Checking a proposed bound for seven Pauli strings on four qubits

Each site has a spin ½ with Pauli matrices X, Y, Z, and a string is a product of these. A bound on the lowest eigenvalue E₀ is claimed by adding the numbered lines. Is the proof sound, and is the claim true?
  (a) H = 4X₁ − 2X₃ + X₁Z₂ − 4Z₁Z₂ − 3Z₂Z₃ + X₂Y₄ + Z₃X₄
    (1) 4X₁ + X₁Z₂ − 4Z₁Z₂ ≥ −√33, as these anticommute
    (2) −2X₃ − 3Z₂Z₃ ≥ −√13, as these anticommute
    (3) Z₃X₄ + X₂Y₄ ≥ −√2, as these anticommute
    Claim: E₀ ≥ −√2 − √13 − √33
  (b) H = 3X₁ + 2X₃ + 3X₁Z₂ + Z₁Z₂ − 2Z₂Z₃ + X₂Y₄ − 3Z₃X₄
    (1) 3X₁ ≥ −3
    (2) 3X₁Z₂ + Z₁Z₂ + X₂Y₄ ≥ −√11, as these anticommute
    (3) 2X₃ − 3Z₃X₄ ≥ −3, as when one string is ±1 the rest have mean 0
    (4) −2Z₂Z₃ ≥ −2
    Claim: E₀ ≥ −8 − √11
  (c) H = 2X₁ + X₃ + 2X₁Z₂ + 2Z₁Z₂ + 2Z₂Z₃ + 3X₂Y₄ − Z₃X₄
    (1) 2X₁ ≥ −2
    (2) 2X₁Z₂ + 2Z₁Z₂ + 3X₂Y₄ ≥ −√17, as these anticommute
    (3) X₃ + 2Z₂Z₃ ≥ −√5, as these anticommute
    (4) −Z₃X₄ ≥ −1
    Claim: E₀ ≥ −3 − √5 − √17
  (d) H = X₁ − X₃ + X₁Z₂ + Z₁Z₂ − Z₂Z₃ − X₂Y₄ − Z₃X₄
    (1) X₁ ≥ −1
    (2) X₁Z₂ + Z₁Z₂ − X₂Y₄ ≥ −√3, as these anticommute
    (3) −X₃ − Z₂Z₃ ≥ −√2, as these anticommute
    Claim: E₀ ≥ −1 − √2 − √3

Proved bounds are rounded outwards (lower ones down, upper ones up). Percentages come from the rounded numbers as printed.

(a) Line by line:
(1) X₁ and X₁Z₂ commute, and leave the cross term 2(4X₁)(X₁Z₂) = 8Z₂. The square is 33 + 8Z₂, so the minimum is −√41, not −√33.
(2) (−2X₃ − 3Z₂Z₃)² = 13, so the minimum is −√13.
(3) (Z₃X₄ + X₂Y₄)² = 2, so the minimum is −√2.
The left sides add up to H. With line (1) corrected, the argument proves only E₀ ≥ −√41 − √13 − √2 = −√2 − √13 − √41 ≥ −11.4229, against the claimed −√2 − √13 − √33 ≈ −10.7643.

For an upper bound, take these blocks side by side (unnormalized, with Z = 1 on ↑):
  2|↑↑⟩ − |↓↑⟩ on sites 1 and 2, with ⟨X₁⟩ = ⟨X₁Z₂⟩ = −4/5, ⟨X₂⟩ = 0, ⟨Z₂⟩ = 1, ⟨Z₁Z₂⟩ = 3/5
  4|↑↑⟩ − 4|↑↓⟩ + |↓↑⟩ − |↓↓⟩ on sites 3 and 4, with ⟨X₃⟩ = 8/17, ⟨Z₃⟩ = 15/17, ⟨Y₄⟩ = 0, ⟨Z₃X₄⟩ = −15/17
A term's mean is the product of its parts' means in the blocks. This gives ⟨H⟩ = 4·(−4/5) − 2·(8/17) − 4/5 − 4·(3/5) − 3·(15/17) − 15/17 = −924/85 ≤ −10.8705. That is below the claimed bound, so the claim is false.

Hence −11.4229 ≤ E₀ ≤ −10.8705, a gap of 5.1% of the trial energy's depth below the spectrum's mean (at 0). Numerically (uncertified) E₀ ≈ −11.0070, so the lower bound has 75% of the slack.

(b) Line by line:
(1) (3X₁)² = 9, so the minimum is −3.
(2) (3X₁Z₂ + Z₁Z₂ + X₂Y₄)² = 11, so the minimum is −√11.
(3) (2X₃ − 3Z₃X₄)² = 13, so the minimum is −√13, not −3. It is reached where no one string is ±1.
(4) (−2Z₂Z₃)² = 4, so the minimum is −2.
The left sides add up to H. With line (3) corrected, the argument proves only E₀ ≥ −3 − √11 − √13 − 2 = −5 − √11 − √13 ≥ −11.9222, against the claimed −8 − √11 ≈ −11.3166.

For an upper bound, take these blocks side by side:
  5|↑↑⟩ − 6|↓↑⟩ on sites 1 and 2, with ⟨X₁⟩ = ⟨X₁Z₂⟩ = −60/61, ⟨X₂⟩ = 0, ⟨Z₂⟩ = 1, ⟨Z₁Z₂⟩ = −11/61
  5|↑↑⟩ + 5|↑↓⟩ − |↓↑⟩ − |↓↓⟩ on sites 3 and 4, with ⟨X₃⟩ = −5/13, ⟨Z₃⟩ = ⟨Z₃X₄⟩ = 12/13, ⟨Y₄⟩ = 0
This gives ⟨H⟩ = 3·(−60/61) + 2·(−5/13) + 3·(−60/61) − 11/61 − 2·(12/13) − 3·(12/13) = −9093/793 ≤ −11.4665. That is below the claimed bound, so the claim is false.

Hence −11.9222 ≤ E₀ ≤ −11.4665, a gap of 4.0% of the trial energy's depth below the spectrum's mean (at 0). Numerically E₀ ≈ −11.5411, so the lower bound has 84% of the slack.

(c) Line by line:
(1) (2X₁)² = 4, so the minimum is −2.
(2) (2X₁Z₂ + 2Z₁Z₂ + 3X₂Y₄)² = 17, so the minimum is −√17.
(3) (X₃ + 2Z₂Z₃)² = 5, so the minimum is −√5.
(4) (−Z₃X₄)² = 1, so the minimum is −1.
The left sides add up to H. So the proof is sound, and E₀ ≥ −3 − √5 − √17 ≥ −9.3592.

For an upper bound, take these blocks side by side:
  2|↑⟩ − 3|↓⟩ on site 1, with ⟨X₁⟩ = −12/13, ⟨Z₁⟩ = −5/13
  4|↑↑⟩ − 4|↑↓⟩ − i|↓↑⟩ − i|↓↓⟩ on sites 2 and 4, with ⟨Z₂⟩ = 15/17, ⟨X₄⟩ = −15/17, ⟨X₂Y₄⟩ = −8/17
  |↑⟩ − 5|↓⟩ on site 3, with ⟨X₃⟩ = −5/13, ⟨Z₃⟩ = −12/13
This gives ⟨H⟩ = 2·(−12/13) − 5/13 + 2·(−12/13)·(15/17) + 2·(−5/13)·(15/17) + 2·(15/17)·(−12/13) + 3·(−8/17) − (−12/13)·(−15/17) = −1855/221 ≤ −8.3936.

Hence −9.3592 ≤ E₀ ≤ −8.3936, a gap of 12% of the trial energy's depth below the spectrum's mean (at 0). Numerically E₀ ≈ −8.4801, so the lower bound has 91% of the slack.

(d) Line by line:
(1) (X₁)² = 1, so the minimum is −1.
(2) (X₁Z₂ + Z₁Z₂ − X₂Y₄)² = 3, so the minimum is −√3.
(3) (−X₃ − Z₂Z₃)² = 2, so the minimum is −√2.
The left sides add up to H − (−Z₃X₄), not to H. With the missing term bounded by its size, the argument proves only E₀ ≥ −1 − √3 − √2 − 1 = −2 − √2 − √3 ≥ −5.1463, against the claimed −1 − √2 − √3 ≈ −4.1463.

For an upper bound, take these blocks side by side:
  2|↑⟩ − 3|↓⟩ on site 1, with ⟨X₁⟩ = −12/13, ⟨Z₁⟩ = −5/13
  7|↑↑↑⟩ + 7|↑↑↓⟩ + 2|↑↓↑⟩ + 2|↑↓↓⟩ − i|↓↑↑⟩ + i|↓↑↓⟩ − i|↓↓↑⟩ + i|↓↓↓⟩ on sites 2, 3 and 4, with ⟨Z₂⟩ = 51/55, ⟨X₃⟩ = 6/11, ⟨X₂Y₄⟩ = 18/55, ⟨Z₂Z₃⟩ = ⟨Z₃X₄⟩ = 9/11
This gives ⟨H⟩ = −12/13 − 6/11 + (−12/13)·(51/55) + (−5/13)·(51/55) − 9/11 − 18/55 − 9/11 = −3321/715 ≤ −4.6447. That is below the claimed bound, so the claim is false.

Hence −5.1463 ≤ E₀ ≤ −4.6447, a gap of 11% of the trial energy's depth below the spectrum's mean (at 0). Numerically E₀ ≈ −4.6675, so the lower bound has 95% of the slack.